18 spin-polarized electrons on Haldane's sphere at 2l = 42 with V₁ repulsion

N = 18 spin-polarized electrons share the 43 orbitals of one Landau level on a sphere, a finite shell with l = 21. That is one flux quantum above the value 2l = (5/2) N − 4 of Jain's ν = 2/5 state. With n_m the number of pairs of angular momentum 2l − m (m odd), and Haldane's pseudopotentials V_m as coefficients,
H = n₁.
Bound the ground-state energy E.

Bounds are rounded outwards (lower ones down, upper ones up). Gaps come from the printed numbers.

The 21 numbers n_m ≥ 0 sum to 153. Spread evenly over the pair states they give 14.06, the mean energy of all 6.1×10¹¹ states. The occupations 0111000000011111100000000011111100000001110 of the L_z orbitals give E ≤ 7.31. An unrestricted determinant (0.4 s) gives E ≤ 5.98. Gaps to the best upper bound are given as shares of the 8.08 gained below that mean.

Minimizing ⟨H⟩ over mean n_m, under conditions that every state obeys, bounds E from below. The rank-k density multipole has the square G_k = 18 + 2 Σ R_k(m) n_m ≥ 0, where the 6j symbol in R_k(m) = 43(−1)^m{21 21 42−m; 21 21 k} makes it a polynomial in x = (42 − m)(43 − m)/924 − 1: R₁ = x, R₂ = (924 x² + x − 308)/615.
The G_k with k ≤ 28 leave the bound at the trivial 0. So does the full linear program, which leaves a gap of 74%.

For cubic O, O†O + OO† has no three-body part, so it constrains the n_m too. Its positivity for O = a†a†a† (T1: 59 blocks up to 7×7, 0.2 s) leaves the bound as it is. Adding O = a†a†a (T2: 63 blocks up to 21×21, 0.8 s) gives 1.75 (gap 52%). In all, 1.75 ≤ E ≤ 5.98, with the lower bound from the run with T2, whose own certificate isn't printed.

The mean n_m for m ≤ 19 at each optimum, and the structure factor from all the unrounded n_m (uncertified):
m | x | spread evenly | linear program | + T1, T2 | best trial
1 | 0.86 | 14.06 | 0 | 1.75 | 5.98
3 | 0.69 | 13.39 | 29.49 | 25.78 | 17.52
5 | 0.52 | 12.71 | 6.69 | 12.35 | 16.00
7 | 0.36 | 12.03 | 7.67 | 6.17 | 9.92
9 | 0.21 | 11.35 | 18.95 | 10.12 | 8.81
11 | 0.07 | 10.67 | 19.51 | 15.29 | 10.86
13 | −0.06 | 10.00 | 0.78 | 12.73 | 12.36
15 | −0.18 | 9.32 | 2.34 | 9.94 | 11.63
17 | −0.30 | 8.64 | 0 | 6.69 | 9.48
19 | −0.40 | 7.96 | 15.55 | 6.29 | 7.35
G_k/18 for k = 1, …, 12, linear program: 0, 0, 0, 0, 0, 1.98, 0, 1.20, 4.01, 0.99, 0, 1.11.
+ T1, T2: 0.0007, 0.04, 0.10, 0.19, 0.32, 0.54, 1.16, 2.38, 1.53, 1.04, 0.77, 0.59.
Best trial: 0.05, 0.13, 0.24, 0.37, 0.49, 0.61, 1.55, 1.29, 0.84, 0.82, 0.77, 0.72.

Adding ⟨H⟩ ≤ 5.98 and extremizing each quantity proves that every ground state has 11.03 ≤ ⟨n₃⟩ ≤ 26.64, 2.22 ≤ ⟨G₇⟩ ≤ 51.01 and G₁ ≤ 21.1. As L(L + 1) = 462 G₁, its angular momentum is L ≤ 98, out of a possible 225.